⁹¹Nb in the f5/2–p3/2–p1/2–g9/2 shell model with a quadrupole force, spin 5/2

⁹¹Nb is modelled as 13 protons outside an inert ⁷⁸Ni core, in the finite basis of the orbits 0f5/2, 1p3/2, 1p1/2 and 0g9/2 at ε = 0, 1.1, 2.5 and 4 MeV. They interact only through the force −0.03 MeV·(r₁r₂/b²)² P₂(cos θ₁₂) between distinct nucleons, for oscillator orbitals of length b. Bound E, the lowest of the 3,185 levels with spin I = 5/2 and either parity.

Bounds are rounded outwards (lower ones down, upper ones up). Gaps come from the printed numbers, and each set of other percentages is rounded to sum to 100%, counting any unlisted rest.

Some diagonal elements of the interaction V, in MeV:
p3/2–p3/2, J = 0, 2: −0.121, 0.073
p3/2–p1/2, J = 1, 2: 0.121, 0.024
p3/2–g9/2, J = 3…6: −0.099, 0.045, 0.090, −0.054
p1/2–p1/2, J = 0: 0
p1/2–g9/2, J = 4, 5: 0, 0
g9/2–g9/2, J = 0, 2, 4, 6, 8: −0.220, −0.143, −0.003, 0.107, 0.040
Between J = 0 pairs in f5/2, p3/2, p1/2, g9/2, V ≈ [−0.139, −0.029, −0.145, 0; −0.029, −0.121, −0.172, 0; −0.145, −0.172, 0, 0; 0, 0, 0, −0.220].

Average over all determinants of (f5/2)⁶ (p3/2)⁴ (p1/2)² (g9/2)¹. Pair counts times means of the unrounded V are 15·0.0278 for f5/2–f5/2, 24·0.0060 for f5/2–p3/2, 12·0.0420 for f5/2–p1/2, 6·0.0405 for p3/2–p3/2 and 8·0.0607 for p3/2–p1/2, with a mean of 0 for the other 13 pairs. With Σε = 13.4, this centroid, taken without regard to spin, is 15.19.

H is the sum over 78 pairs of V + (ε₁ + ε₂)/12, whose lowest eigenvalues are at least −0.197 (J = 0⁺), −0.078 (J = 2⁺), −0.007 (J = 2⁺) and 0.001 (J = 1⁺). So E ≥ 78·(−0.197) ≥ −15.37. By Sasaki's bound one pair state holds at most (13 − 1)/2 = 6 pairs, so filling the multiplets gives E ≥ 6·(−0.197) + 30·(−0.078) + 30·(−0.007) + 12·0.001 ≥ −3.72.

Minimizing ⟨H⟩ over two-body density matrices that obey necessary conditions gives a lower bound. Coupled to good angular momentum, the matrix has 65 entries, with ⟨I²⟩ = 35/4 (which fixes the spin only on average). D, Q and G require ⟨O†O⟩ ≥ 0 for O = aa, a†a† and a†a, and T1 and T2 require ⟨O†O + OO†⟩ ≥ 0 for a†a†a† and a†a†a, in blocks labelled by the rank and parity of O. Where a row's optimum clearly violates a block not yet imposed, one is named.
conditions | blocks, largest size | E ≥ | gap | violated eigenvalue | time
D | 13, 6 | −4.28 | 6387% | G(1⁺): −13 | 30 ms
DQ | 26, 6 | 15.15 | 277% | G(1⁺): −0.19 | 40 ms
DG | 29, 9 | 15.22 | 255% | Q(5⁻): −0.015 | 80 ms
DQG | 42, 9 | 15.29 | 233% | T1(5/2⁻): −0.013 | 90 ms
+T1 | 63, 16 | 15.38 | 204% | T2(11/2⁺): −0.0078 | 0.2 s
+T2 | 88, 50 | 15.39 | 201% | – | 1 s
From above, diagonalization in the better parity sector (16,763 states, 3 s) gives 16.03. So 15.39 ≤ E ≤ 16.03 MeV, with the lower bound from the +T2 row, whose own certificate isn't printed. Gaps to that upper bound are shares of 0.318 MeV, the depth of V's lowest eigenvalue.

In the trial state, the DQG certificate's squares make up its gap of 0.74 MeV (G 44%, Q 39%, D 17%). Of its 16 G blocks, these matter most. Listed, from unrounded values, are the lowest eigenvalue at the DQ optimum, the MeV lost if the block is dropped, its squares' value in the trial state, and the main transitions in its leading square.
block | eigenvalue | loss | value | transitions
(1⁺) | −0.19 | 0.11 | 0.28 | 35% f5/2→f5/2, 25% p1/2→p3/2, 17% p1/2→p1/2
(2⁺) | −0.05 | 0.0085 | 0.01 | 61% p1/2→f5/2, 35% p3/2→f5/2

The orbits' occupations (uncertified), and the number of pairs in the fullest J = 0 state:
optimum | f5/2 | p3/2 | p1/2 | g9/2 | pairs
DQ | 6.00 | 3.99 | 1.95 | 1.07 | 1.23
DQG | 5.99 | 3.96 | 1.93 | 1.12 | 1.00
+T1 | 6.00 | 3.99 | 1.71 | 1.31 | 1.01
+T2 | 6.00 | 3.99 | 1.70 | 1.31 | 1.00
diagonalization | 5.99 | 3.99 | 1.02 | 2.00 | 1.00

With ⟨H⟩ ≤ 16.03 added, the last rung proves that the lowest state has, on average, 5.73 to 6.00 nucleons in f5/2, 3.59 to 4.00 in p3/2, 0.91 to 2.00 in p1/2 and 1.16 to 2.12 in g9/2.